A ground-state bootstrap for a spin-½ chain with ZZZ, XX and Z terms

Each site n ∈ ℤ has a spin ½, with Pauli matrices Xₙ, Yₙ, Zₙ, and

H = Σₙ [ZₙZₙ₊₁Zₙ₊₂ + 2 XₙXₙ₊₁ − 0.25 Zₙ].

Without a trial state, bound ⟨YₙYₙ₊₁⟩ and the energy per site, e, in every translation-invariant ground state.

Bounds are rounded outwards (lower ones down, upper ones up). Widths and percentages come from the printed bounds.

A ground state is stationary and no local operator A can lower its energy, so ⟨[H, A]⟩ = 0 and ⟨A†[H, A]⟩ ≥ 0. Here

[H, Xₙ] = 2i(−0.25Yₙ + Zₙ₋₂Zₙ₋₁Yₙ + Zₙ₋₁YₙZₙ₊₁ + YₙZₙ₊₁Zₙ₊₂),
[H, Yₙ] = 2i(0.25Xₙ + 2Xₙ₋₁Zₙ + 2ZₙXₙ₊₁ − Zₙ₋₂Zₙ₋₁Xₙ − Zₙ₋₁XₙZₙ₊₁ − XₙZₙ₊₁Zₙ₊₂),
[H, Zₙ] = 2i(−2Xₙ₋₁Yₙ − 2YₙXₙ₊₁).

A semidefinite program over locally translation-invariant density matrices on four spins gives only ⟨YₙYₙ₊₁⟩ ≥ −1. Each line adds one equation, or the real part of one inequality, rescaled and with its strings translated to the origin. It was picked for its gain and brevity, from up to 12 violated ones tried at that step. Its value at the previous optimum and the program's new bound follow. Any last steps that gained almost nothing are left out.
- A = Z₁ + 2Z₂ + iX₁Y₂: ⟨Z₁ − 48X₁X₂ + 16Y₁Y₂ − 8Z₁Z₂ − 16X₁X₃ − 4Z₁Z₂Z₃⟩ ≥ 16 (was −16.00), and now ⟨YₙYₙ₊₁⟩ ≥ −0.795.
- A = Z₁ − X₁X₂ + iY₁X₂: ⟨4Z₁ + 31X₁X₂ + Y₁Y₂ + 6Z₁Z₂ + 16X₁X₃ + 8X₁Z₂X₃ + 16Z₁Z₂Z₃ − 4Y₁Y₂Z₃Z₄ + 4Z₁Z₂X₃X₄ + 8Z₁Z₂Z₃Z₄⟩ ≤ −14 (was −9.83), and now ⟨YₙYₙ₊₁⟩ ≥ −0.783.
- A = Y₁X₂: ⟨8Z₁ + X₁X₂ − Y₁Y₂ + 8X₁Z₂X₃ + 4Y₁Y₂Z₃Z₄ − 4Z₁Z₂X₃X₄⟩ = 0 (was 0.83), and now ⟨YₙYₙ₊₁⟩ ≥ −0.777.
- A = 2Z₁ − X₁X₂ + 2iY₁X₂: ⟨3Z₁ + 63X₁X₂ + Y₁Y₂ + 6Z₁Z₂ + 32X₁X₃ + 8X₁Z₂X₃ + 20Z₁Z₂Z₃ − 4Y₁Y₂Z₃Z₄ + 4Z₁Z₂X₃X₄ + 8Z₁Z₂Z₃Z₄⟩ ≤ −30 (was −29.70), and now ⟨YₙYₙ₊₁⟩ ≥ −0.775.

Starting afresh from ⟨YₙYₙ₊₁⟩ ≤ 1:
- A = Z₁ − 2Z₂ − iX₁Y₂: ⟨Z₁ − 48X₁X₂ − 16Y₁Y₂ + 8Z₁Z₂ − 16X₁X₃ − 4Z₁Z₂Z₃⟩ ≥ 16 (was −16.00), and now ⟨YₙYₙ₊₁⟩ ≤ 0.797.
- A = X₁Y₂: ⟨8Z₁ + X₁X₂ − Y₁Y₂ + 8X₁Z₂X₃ − 4X₁X₂Z₃Z₄ + 4Z₁Z₂Y₃Y₄⟩ = 0 (was 3.62), and now ⟨YₙYₙ₊₁⟩ ≤ 0.715.
- A = 2Z₂ − X₁X₂ + 2iX₁Y₂: ⟨3Z₁ + 63X₁X₂ + Y₁Y₂ + 6Z₁Z₂ + 32X₁X₃ + 8X₁Z₂X₃ + 20Z₁Z₂Z₃ + 4X₁X₂Z₃Z₄ − 4Z₁Z₂Y₃Y₄ + 8Z₁Z₂Z₃Z₄⟩ ≤ −30 (was −28.15), and now ⟨YₙYₙ₊₁⟩ ≤ 0.712.

Starting afresh from e ≤ 2.255:
- A = Z₁ + 3iY₁X₂: ⟨9Z₁ − 80X₁X₂ − 24X₁X₃ − 36Z₁Z₂Z₃⟩ ≥ 24 (was −107.30), and now e ≤ 0.001.
- A = Y₁Y₂ + Z₁Z₂: ⟨Z₁ − 16X₁X₂ + 16X₁X₃ − 4Z₁Z₂Z₃⟩ ≥ 0 (was −16.00), and now e ≤ −0.399.
- A = X₁ − 3X₂: ⟨5Z₁ − 12Y₁Y₂Z₃ − 12Z₁Y₂Y₃ − 60Z₁Z₂Z₃⟩ ≥ 0 (was −24.53), and now e ≤ −0.426.

The state may be averaged over complex conjugation and over the Pauli strings that commute with H, which settles many equations. With the remaining ones that fit the window (for single strings A within it), and the inequalities of all A on k adjacent spins, the bounds are as follows. Widths are those of e, relative to the estimate |e| ≈ 2.13845 from the trial state below.

spins | k | equations | ⟨YₙYₙ₊₁⟩ | e | width / |e| | time
3 | 1 | 0 | −1 to 1 | −3.008 to 0.068 | 144% | 0.07 s
4 | 2 | 2 | −0.668 to 0.637 | −2.255 to −0.676 | 74% | 0.07 s
5 | 3 | 12 | −0.397 to 0.473 | −2.249 to −1.239 | 47% | 0.5 s
6 | 3 | 56 | −0.340 to 0.412 | −2.249 to −1.275 | 46% | 6 s

A matrix-product state of bond dimension 32 has ⟨YₙYₙ₊₁⟩ = −0.0547 and proves e ≤ −2.13845. On six spins:

conditions | ⟨YₙYₙ₊₁⟩
equations only | −0.703 to 0.703
equations, k = 1 | −0.662 to 0.703
equations, k = 2 | −0.378 to 0.457
equations, k = 3 | −0.340 to 0.412
e ≤ −2.13845 only | −0.331 to 0.214
equations, k = 3, e ≤ −2.13845 | −0.163 to 0.048

The interval from commutators, of width 0.752, is 1.4 times wider than the one from the trial energy, of width 0.545. On six spins positivity alone gives e ≥ −2.249, and commutators add nothing to these digits. Without a trial state, the best bounds are −0.340 ≤ ⟨YₙYₙ₊₁⟩ ≤ 0.412 and −2.249 ≤ e ≤ −1.275. They come from the first table's row for six spins. The programs' certificates are not printed.